Free energy of a spin-1/2 Heisenberg cluster of seven sites

Quantum spins a, b, c, d, e, f, g of size 1/2 have H = ΣJ S·S′ = 2 (a·b + a·c + b·c + d·e + f·g) + a·f + b·e + c·d. With ħ and Boltzmann's constant 1, bound F = −T ln Z at T = 1.

Bounds are rounded outwards (lower ones down, upper ones up), and the gaps between them come from the printed numbers.

There are 2⁷ = 128 states. With X = S(S + 1) = 3/4, the means mₙ of Hⁿ over them are m₁ = 0, m₂ = ΣJ²XX′/3 = (5×4×(3/4)² + 3×(3/4)²)/3 = 69/16 and, with one triangle, abc, m₃ = (2/3)ΣΠ(JX) − ΣJ³XX′/6 = (2/3)(27/8) − (387/16)/6 = −57/32. Exact integer traces give the next ones as 10905/256, −15855/256, 2445549/4096, −13405623/8192.

Adding angular momenta, 2 (a·b + a·c + b·c) ≥ −3/2, a·f ≥ −3/4, b·e ≥ −3/4, c·d ≥ −3/4, 2 d·e ≥ −3/2 and 2 f·g ≥ −3/2, so H ≥ −27/4. Parallel spins give the ceiling 13/4.

Z/128 is the mean over the spectrum of φ(x) = exp(−x), whose derivatives alternate in sign. A Gauss, Radau or Lobatto rule replaces the spectrum by a few weighted nodes with the same first K moments. It fixes none, one or both of those two ends as nodes, and the others are the roots of an orthogonal polynomial. By Hermite's remainder it overestimates Z if it has a node at −27/4, and otherwise underestimates it.
K = 2: Radau gives (23/266) φ(−27/4) + (243/266) φ(23/36) ≈ 73.85 + 0.48, so F ≥ −9.161.
   Radau gives (169/238) φ(−69/52) + (69/238) φ(13/4) ≈ 2.677 + 0.011, so F ≤ −5.840.
K = 3: Lobatto gives 0.030989 φ(−27/4) + 0.73405 φ(−71/94) + 0.23496 φ(13/4) ≈ 26.47 + 1.56 + 0.01, so F ≥ −8.186.
   Gauss, from the roots of 368x² + 152x − 1587, gives 0.45052 φ(−2.2934) + 0.5495 φ(1.880) ≈ 4.464 + 0.084, so F ≤ −6.366.
K = 4: Radau, from the roots of 37744x² − 20144x − 139941, gives 0.013306 φ(−27/4) + 0.5380 φ(−1.677) + 0.4487 φ(2.211) ≈ 11.36 + 2.88 + 0.05, so F ≥ −7.512.
   Radau, from the roots of 22352x² + 60848x − 27903, gives 0.2501 φ(−3.122) + 0.5812 φ(0.3998) + 0.1687 φ(13/4) ≈ 5.675 + 0.390 + 0.007, so F ≤ −6.655.
K = 5: Lobatto, from the roots of 1546096x² + 2638792x − 3115977, gives 0.005891 φ(−27/4) + 0.33947 φ(−2.5098) + 0.5050 φ(0.8030) + 0.1496 φ(13/4) ≈ 5.031 + 4.176 + 0.226 + 0.006, so F ≥ −7.097.
   Gauss, from the roots of x³ + 1.5757x² − 9.2269x − 5.0139, gives 0.1463 φ(−3.702) + 0.5430 φ(−0.5131) + 0.3107 φ(2.640) ≈ 5.929 + 0.907 + 0.022, so F ≤ −6.777.
K = 6: Radau, from the roots of x³ + 0.50718x² − 8.6566x − 1.0523, gives 0.002846 φ(−27/4) + 0.21213 φ(−3.1496) + 0.5138 φ(−0.1209) + 0.2712 φ(2.763) ≈ 2.431 + 4.948 + 0.580 + 0.017, so F ≥ −6.929.
   Radau, from the roots of x³ + 3.933x² − 2.810x − 7.957, gives 0.08764 φ(−4.148) + 0.4382 φ(−1.282) + 0.3513 φ(1.497) + 0.1229 φ(13/4) ≈ 5.548 + 1.579 + 0.079 + 0.005, so F ≤ −6.827.

Twenty traces took <0.01 s. Gaps are relative to −T ln 128 − F, which is 2.00 at the last row's midpoint, and K = 11 is skipped.
K | F ≥ | F ≤ | gap
6 | −6.929 | −6.827 | 5.1%
7 | −6.873 | −6.844 | 1.5%
8 | −6.8555 | −6.8491 | 0.32%
9 | −6.85072 | −6.84979 | 0.047%
10 | −6.85004 | −6.84990 | 0.0070%
12 | −6.8499264 | −6.8499238 | 0.00013%
13 | −6.84992475 | −6.84992435 | 2.0×10⁻⁵%
For the lower bound at K = 6, the bond-by-bond floor −39/4 gives −7.166, and the floor −4.91 from a certified diagonalization gives −6.861.

The susceptibility has χT = tr M²e^(−H/T)/Z, with M = ΣSᶻ. The same rules bound that trace, on the spectrum weighted by M², and it is divided by the opposite bound on Z. The mean of M² over all states is ΣX/3 = 7/4, that of M²H is (2/9)ΣJXX′ = 13/8, and higher powers of H give 511/64, 917/64, 70711/1024, 263283/2048. With K = 12:
T | F ≥ | F ≤ | χT ≥ | χT ≤
4 | −19.957 | −19.956 | 1.365 | 1.366
2 | −10.789 | −10.788 | 1.045 | 1.046
1 | −6.850 | −6.849 | 0.612 | 0.613
1/2 | −5.544 | −5.542 | 0.304 | 0.307
1/4 | −5.25 | −5.15 | 0.17 | 0.57